Whole electrons as constraints: CSb as its bond stretches, (7e, 7o)

The bond length is set to r = 1.89, 3.8, 4.7 and 6 Å. At each point H is the Coulomb Hamiltonian of 7 electrons in the 7 active orbitals of a ²B₁ CASSCF/def2-SVP (core potential on Sb) solution, with 11 inner orbitals (6 a₁, 1 a₂, 2 b₁, 2 b₂) kept full. The orbitals are instead those of ²A₁ at 1.89 Å. This finite model is defined by its integrals in double precision, and its lower bounds say nothing about the continuum.

The active orbitals are rotated to diagonalize their Löwdin population on one side of the bond, A (Sb), assigned to A if that exceeds ½, and made natural within each side. At 6 Å, A has orbitals 1, 2 and 3 of these (C2v labels):
1 (a₁): Sb 5pσ
2 (b₁): Sb 5pπ
3 (b₂): Sb 5pπ
4 (a₁): C 2sσ
5 (a₁): C 2pσ
6 (b₂): C 2pπ
7 (b₁): C 2pπ

E(r) is H's lowest doublet eigenvalue, in millihartree (mEh) from −277.033 hartree, and the stretching energy is E(6 Å) − E(1.89 Å). Do the density-matrix lower bounds share out fractions of an electron, and what does it buy to forbid that?

Energy bounds are rounded outwards (lower ones down, upper ones up). The gaps and percentages that follow come from the printed numbers, and are rounded up where marked ≤.

⟨H⟩ is linear in the one- and two-electron density matrices (the moments), so its minimum under conditions that every state obeys is a lower bound, here certified in interval arithmetic. The minimizing moments are called the optimum. With annihilators a, occupations n = a†a and their total N, ⟨B†B⟩ ≥ 0 for any linear combination B of monomials aa (D), a†a† (Q) or a†a (G). For aaa (T1) or a†aa (T2), the three-electron terms cancel in ⟨B†B + BB†⟩ ≥ 0. With S_z = S = 1/2, the sum rules are ⟨X(N↑ − 4)⟩ = ⟨X(N↓ − 3)⟩ = ⟨XS₊⟩ = 0 for X = 1 or a†a.

A count K, meaning a sum of occupations with integer coefficients, has integer eigenvalues, so ⟨(K − j)(K − j − 1)⟩ ≥ 0 for every whole j. This cut is linear in the moments. It says that if ⟨K⟩ has the fractional part f, then K's variance is at least f(1 − f), where G only asks for 0.

Full CI gives a numerically exact trial state Ψ, and a stretching energy of 100.842 mEh. Each lower bound below is followed by its gap to the trial energy, as a share of that. N_A counts the active electrons on A, and is listed by its mean and variance (rounded and uncertified).
r | E ≤ | N_A in Ψ | E ≥ by DQG | its N_A | E ≥ by DQG+T1+T2 | its N_A
1.89 Å | 0.317 | 3.017, 0.634 | −18.79 (19%) | 3.022, 0.554 | −1.489 (1.8%) | 3.018, 0.619
3.8 Å | 99.845 | 3.002, 0.022 | 86.57 (13%) | 3.004, 0.028 | 99.661 (0.18%) | 3.002, 0.022
4.7 Å | 100.955 | 3.000, 0.002 | 89.79 (11%) | 3.001, 0.005 | 100.939 (0.016%) | 3.000, 0.002
6 Å | 101.159 | 3.000, 0.000 | 90.29 (11%) | 3.000, 0.001 | 101.158 (≤ 0.0010%) | 3.000, 0.000
At 6 Å neither optimum clearly breaks the cut for N_A, but other counts can still be too sharp.

At 6 Å, Ψ has the leading weights |1112110⟩ 0.976, |1110112⟩ 0.024 (digits are occupations), and the mean occupations 1.00, 1.00, 1.00, 1.95, 1.00, 1.00, 0.05. The DQG optimum has 1.00, 1.00, 1.00, 1.88, 0.96, 0.97, 0.19. A search over coefficients 0 and ±1 now adds, at first one at a time, cuts that are violated by over 0.001 (n with no arrow counts both spins). Each line describes the optimum under the cuts above it, only the first few are shown, and a sum marked ≈ was taken before rounding. From DQG, each line's cut is the best of up to six tried.

From DQG, where E ≥ 90.29:
K = n₁ + n₂ + n₃ − n₄↑ − n₆ − n₇ has the mean 0.902 and the variance 0.053, below 0.902×0.098 = 0.088 (in Ψ, 0.976 and 0.023). Imposing ⟨K(K − 1)⟩ ≥ 0 gives E ≥ 90.62, with 3.0% of the gap closed.
K = n₄↑ + n₅↓ + n₆ − n₂ − n₄↓ has the mean 0.605 and the variance 0.190, below 0.605×0.395 = 0.239 (in Ψ, 0.667 and 0.222). Imposing ⟨K(K − 1)⟩ ≥ 0 gains next to nothing.
K = n₂ + n₄↑ + n₅↓ + n₇↑ − n₄↓ − n₇↓ has the mean 1.659 and the variance 0.137, below 0.659×0.341 = 0.225 (in Ψ, 1.667 and 0.222). Imposing ⟨(K − 1)(K − 2)⟩ ≥ 0 gains next to nothing.
K = n₂ + n₄↓ + n₆↑ − n₄↑ has the mean 1.362 and the variance 0.195, below 0.362×0.638 = 0.231 (in Ψ, 1.333 and 0.222). Imposing ⟨(K − 1)(K − 2)⟩ ≥ 0 gives E ≥ 90.68, with 3.6% of the gap closed so far.

At 3.8 Å, the orbitals are 1 [Sb 5pσ, a₁], 2 [Sb 5pπ, b₂], 3 [Sb 5pπ, b₁], 4 [C 2sσ, a₁], 5 [C 2pπ, b₂], 6 [C 2pσ, a₁] and 7 [C 2pπ, b₁], with the first 3 on A. Ψ has the leading weights |1112110⟩ 0.955, |1110112⟩ 0.023, |2112100⟩ 0.0096, |0112120⟩ 0.0092, and the mean occupations 1.00, 1.00, 1.00, 1.95, 1.00, 1.00, 0.05. The DQG optimum has 1.01, 1.00, 1.00, 1.87, 0.94, 0.94, 0.26.

From DQG, where E ≥ 86.57:
K = n₁ + n₄↑ + n₆ has the mean 1.006 + 0.934 + 0.936 ≈ 2.876 and, from its terms' variances and covariances, the variance 0.033 + 0.061 + 0.079 + 2(−0.007 − 0.038 − 0.010) ≈ 0.064, below 0.876×0.124 = 0.109 (in Ψ, 2.977 and 0.025). Imposing ⟨(K − 2)(K − 3)⟩ ≥ 0 gives E ≥ 86.69, with 0.9% of the gap closed.
K = n₂↓ + n₄↑ + n₅↓ + n₆↓ − n₃↑ − n₄↓ has the mean 0.658 and the variance 0.164, below 0.658×0.342 = 0.225 (in Ψ, 0.756 and 0.187). Imposing ⟨K(K − 1)⟩ ≥ 0 gains next to nothing.
K = n₄↑ + n₆↓ − n₄↓ has the mean 0.608 and the variance 0.201, below 0.608×0.392 = 0.238 (in Ψ, 0.663 and 0.226). Imposing ⟨K(K − 1)⟩ ≥ 0 gives E ≥ 86.84, with 2.0% of the gap closed so far.
K = n₃ + n₄↓ − n₄↑ − n₅↓ has the mean 0.442 and the variance 0.199, below 0.442×0.558 = 0.247 (in Ψ, 0.333 and 0.224). Imposing ⟨K(K − 1)⟩ ≥ 0 gives E ≥ 86.89, with 2.4% of the gap closed so far.
K = n₄↑ + n₅ + n₇ has the mean 2.119 and the variance 0.070, below 0.119×0.881 = 0.105 (in Ψ, 2.024 and 0.025). Imposing ⟨(K − 2)(K − 3)⟩ ≥ 0 gives E ≥ 87.21, with 4.8% of the gap closed so far.

The lower bounds after up to 113 such cuts each (at most 12 a round), with the share of each gap that the cut for N_A alone closes, and that all of them close (– if the search found none violated by over 0.001 at the start, or there was no gap):
r | DQG and cuts | N_A alone | all cuts | DQG+T1+T2 and cuts | N_A alone | all cuts
1.89 Å | −18.65 (19%) | – | 0.7% | −1.489 (1.8%) | – | –
3.8 Å | 87.46 (12%) | – | 6.7% | 99.661 (0.18%) | – | –
4.7 Å | 90.54 (10%) | – | 6.7% | 100.939 (0.016%) | – | –
6 Å | 91.06 (10%) | – | 7.1% | 101.158 (≤ 0.0010%) | – | –

At 6 Å, DQG with cuts (46 s, the whole search included) is still looser than DQG+T1+T2 without (10 s). In this orbital space the stretching energy is at least 90.29 − 0.317 = 89.973 mEh by DQG, and at least 101.158 − 0.317 = 100.841 by DQG+T1+T2.